The order of the low levels of Li₃H⁸⁺ (line, R = 1 bohr)

Two electrons move in the continuum around fixed nuclei: Li(1), Li(2), H and Li(3) lie on a line in that order, with spacing R, where R = 1. In atomic units Ĥ = h₁ + h₂ + 1/r₁₂, with h = −∇²/2 − 3/r_Li(1) − 3/r_Li(2) − 1/r_H − 3/r_Li(3). Energies omit the nuclear repulsion, 2·3/1 + 9/1 + 3/2 + 9/2 + 9/3 = 24. The point group is C∞v, of whose rotations about the z axis only multiples of 45° are used to sort the states. Levels are numbered 1¹Σ⁺, 2¹Σ⁺, … in each sector. How much of their order can be proved?

Bounds are rounded outwards (lower ones down, upper ones up). Gaps come from the printed numbers.

The states of h below −2.36 are counted by the eigenvalues above 1 of its Birman–Schwinger kernel. Expanding that in 2024 Sturmians, with a bound on the rest, shows that eigenvalue number 27 is at most 0.985, so there are only 26: 10×σ + 5×π + 2×δ + φ. Gaussian orbitals |i⟩ approximate those, and 2×π + 2×σ more allow for correlation. Bounds on their residuals prove h ≥ Σ eᵢ|i⟩⟨i| − 2.36(1 − P), where P projects on all 32. These are the main ones used below, with their radius about the centre of charge, their mean inverse distance from each kind of centre (which shows where they sit) and their e:

orbital | √⟨r²⟩ | ⟨1/r_Li(1)⟩ | ⟨1/r_Li(2)⟩ | ⟨1/r_H⟩ | ⟨1/r_Li(3)⟩ | e
1σ | 0.904 | 1.54 | 2.60 | 0.86 | 0.46 | −10.290
2σ | 1.33 | 2.06 | 1.31 | 0.92 | 0.87 | −8.405
3σ | 1.54 | 0.85 | 0.85 | 1.00 | 2.38 | −8.065
4σ | 1.20 | 0.68 | 1.15 | 1.60 | 1.16 | −5.726

Without repulsion a configuration has its bare energy, the sum of its e. A state with an electron outside P is only known to lie above −10.290 − 2.36 = −12.650, a ceiling on every bound from these orbitals. Bazley's projection restores part of the repulsion: by Cauchy–Schwarz, 1/r₁₂ is at least the operator that is (Q r₁₂ Q)⁻¹ on a set Q of configurations and 0 elsewhere, so that replacement lowers every level. Here Q holds all 1024 products, and the true Ĥ in the same space gives upper bounds (51 s). Each gap is relative to the level's distance below the one-electron ion at −10.278.

level | leading configuration (uncertified) | its bare energy | lower | upper | gap
1¹Σ⁺ | (1σ)² 96% | −10.290 − 10.290 = −20.580 | −19.159 | −19.022 | 1.6%
1³Σ⁺ | 1σ 2σ 60% | −10.290 − 8.405 = −18.695 | −18.014 | −17.987 | 0.35%
2¹Σ⁺ | 1σ 3σ 63% | −10.290 − 8.065 = −18.355 | −17.959 | −17.930 | 0.38%
2³Σ⁺ | 1σ 3σ 60% | −10.290 − 8.065 = −18.355 | −17.656 | −17.598 | 0.79%
3¹Σ⁺ | 1σ 2σ 60% | −10.290 − 8.405 = −18.695 | −17.128 | −16.904 | 3.4%
4¹Σ⁺ | (2σ)² 53% | −8.405 − 8.405 = −16.810 | −16.111 | −16.064 | 0.81%
3³Σ⁺ | 2σ 3σ over 99% | −8.405 − 8.065 = −16.470 | −16.034 | −16.004 | 0.52%
5¹Σ⁺ | 2σ 3σ 36% | −8.405 − 8.065 = −16.470 | −15.385 | −15.198 | 3.8%
4³Σ⁺ | 1σ 4σ 98% | −10.290 − 5.726 = −16.016 | −15.289 | −15.232 | 1.2%

The same calculation puts every other level at −15.110 or above, so exactly 5·1 + 4·3 = 17 states lie lower, counting each level's spin and spatial degeneracy. The proved order is 1¹Σ⁺ < 1³Σ⁺ < 2¹Σ⁺ < 2³Σ⁺ < 3¹Σ⁺ < 4¹Σ⁺ < 3³Σ⁺ < {5¹Σ⁺, 4³Σ⁺}, with overlapping enclosures in braces. Repulsion puts 2³Σ⁺ below 3¹Σ⁺, although 1σ 3σ starts 0.340 above 1σ 2σ.

Separate Temple–Lehmann bounds with correlated Gaussians narrow 1¹Σ⁺ to [−19.033044, −19.032577], 1³Σ⁺ to [−17.9900, −17.98821], 2³Σ⁺ to [−17.6037, −17.6006], 3³Σ⁺ to [−16.0104, −16.0049] and 4³Σ⁺ to [−15.250, −15.236].

Where one configuration makes up at least half of both a triplet and a singlet of the same symmetry, the best of these enclosures test Hund's rule. The means are those of the pure configuration in each spin:

configuration | levels | ⟨r₁₂⟩ | ⟨1/r₁₂⟩ | singlet − triplet | lower level
1σ 2σ | 1³Σ⁺, 3¹Σ⁺ | 1.41, 1.05 | 0.847, 1.48 | [0.86021, 1.0860] | triplet
1σ 3σ | 2³Σ⁺, 2¹Σ⁺ | 1.98, 1.91 | 0.595, 0.814 | [−0.3584, −0.3263] | singlet